Lower bounds from spin-reflection positivity for a pentagonal antiprism in the attractive Hubbard model

The 10 sites have one orbital each, and the 20 bonds are 1–2–…–10, 1–3, 1–9, 1–10, 2–4, 2–10, 3–5, 4–6, 5–7, 6–8, 7–9 and 8–10. The Hamiltonian is H = −t Σ hᵢⱼ + U Σ nᵢ↑nᵢ↓, where hᵢⱼ = Σσ (c†ᵢσ cⱼσ + h.c.) hops along a bond. Here t = −1 and U = −4, so energies are in units of |t|.

E(N) is the lowest energy of this finite lattice model with N electrons. We certify E(12) and its even neighbours.

Bounds are rounded outwards (lower ones down, upper ones up), unless marked ≈. Differences and percentages come from the printed numbers, and errors marked < are rounded up.

Every multiplet of 12 electrons has a state with six of each spin. Its amplitudes form a 210×210 matrix W, indexed by the up and down occupations a and b. H acts as L(W) = TW + WT + D∘W, where T is the one-body operator for six spinless fermions, ∘ multiplies entries and D(a, b) = −4a·b. So D is minus a Gram matrix.

Replacing a Hermitian W by |W| can't raise that term and changes no other, so some lowest state has W₀ ⪰ 0 (Lieb). If W ≻ 0 and L(W) ⪰ eW, then E(12) tr(W₀W) = tr(W₀L(W)) ≥ e tr(W₀W). This matrix form of Barta's bound needs only 210×210 factorizations for 44,100 amplitudes. The one-electron levels are −2.236 (twice), −1 (four times), 0, 2.236 (twice) and 4. W = 1 has L(W) = 2T − 24, so the lowest six give e ≈ 2×(−8.472) − 24 = −40.944. The best determinant found gives −31.73503 and a converged Lanczos vector −33.43337. Errors below are measured from the latter, as shares of the correlation energy between the two, 1.69834.

The matrix exp(−βT) is a number-projected BCS state, and multiplying its entries by exp(−gD), a Gutzwiller factor, keeps it positive. With tr W² = 1 and δ = 10⁻⁷ added to the diagonal, the largest e and the Rayleigh quotient bracket E(12) (a dash is below −100):

β | g = 0 | g = 0.05 | g = 0.1 | g = 0.2 | g = 0.3
0.3 | [−35.1, −32.0] | [−35.7, −31.4] | [−36.3, −30.6] | [−37.4, −28.9] | [−38.3, −27.5]
0.5 | [−61, −32.90] | [−34.33, −32.90] | [−34.9, −32.52] | [−36.1, −31.0] | [−37.2, −29.2]
0.7 | [–, −32.74] | [−44, −33.18] | [−34.07, −33.17] | [−35.3, −32.0] | [−36.4, −30.3]
1.5 | [–, −31.9] | [−68, −32.82] | [−42.7, −33.28] | [−38.8, −32.98] | [−37.4, −31.5]
3 | [–, −31.4] | [−90, −32.43] | [−66, −32.97] | [−49, −32.91] | [−43.4, −31.6]
10 | [–, −31.3] | [–, −32.2] | [–, −32.82] | [–, −32.81] | [–, −31.6]

The best lower bound here, at β = 0.7 and g = 0.1, errs by 37%, and the best upper bound, at β = 1.5 and g = 0.1, by 9.0%. The latter state's own lower bound is worse than that of W = 1. Lanczos vectors grown from W = 1 needn't be positive, so δ is tuned for their lower bounds.

steps | least eigenvalue of W | δ | E(12) ≥ | error | E(12) ≤ | error
4 | −0.01 | 0.03 | −35.01 | 93% | −32.568 | 51%
8 | −0.002 | 0.1 | −34.64 | 71% | −33.363 | 4.1%
12 | −3×10⁻⁴ | 0.01 | −33.83 | 23% | −33.4308 | 0.15%
16 | 4×10⁻⁴ | 0.001 | −33.500 | 3.9% | −33.43328 | 0.0053%
24 | 5×10⁻⁴ | 10⁻⁵ | −33.4347 | 0.078% | −33.43337 | <0.0006%

After 53 Lanczos steps, W's eigenvalues begin 0.743, 0.281, 0.281, 0.250 and 0.250. With δ = 10⁻⁷ it proves −33.43339 ≤ E(12) ≤ −33.43337, in 0.1 s. Other sectors go the same way.

N | size of W | free electrons | E(N) ≥ | E(N) ≤ | E(N) − E(N − 2)
6 | 120 | −10.944 | −17.9057 | −17.9056 | –
8 | 210 | −12.944 | −23.3037 | −23.3036 | [−5.3981, −5.3979]
10 | 252 | −14.944 | −28.4750 | −28.4749 | [−5.1714, −5.1712]
12 | 210 | −16.944 | −33.4334 | −33.4333 | [−4.9585, −4.9583]
14 | 120 | −16.944 | −37.8356 | −37.8355 | [−4.4023, −4.4021]
16 | 45 | −12.472 | −39.4468 | −39.4466 | [−1.6113, −1.6110]

So at N = 12 the next pair costs 0.5560 to 0.5564 more than the last, against 2.000 for free electrons.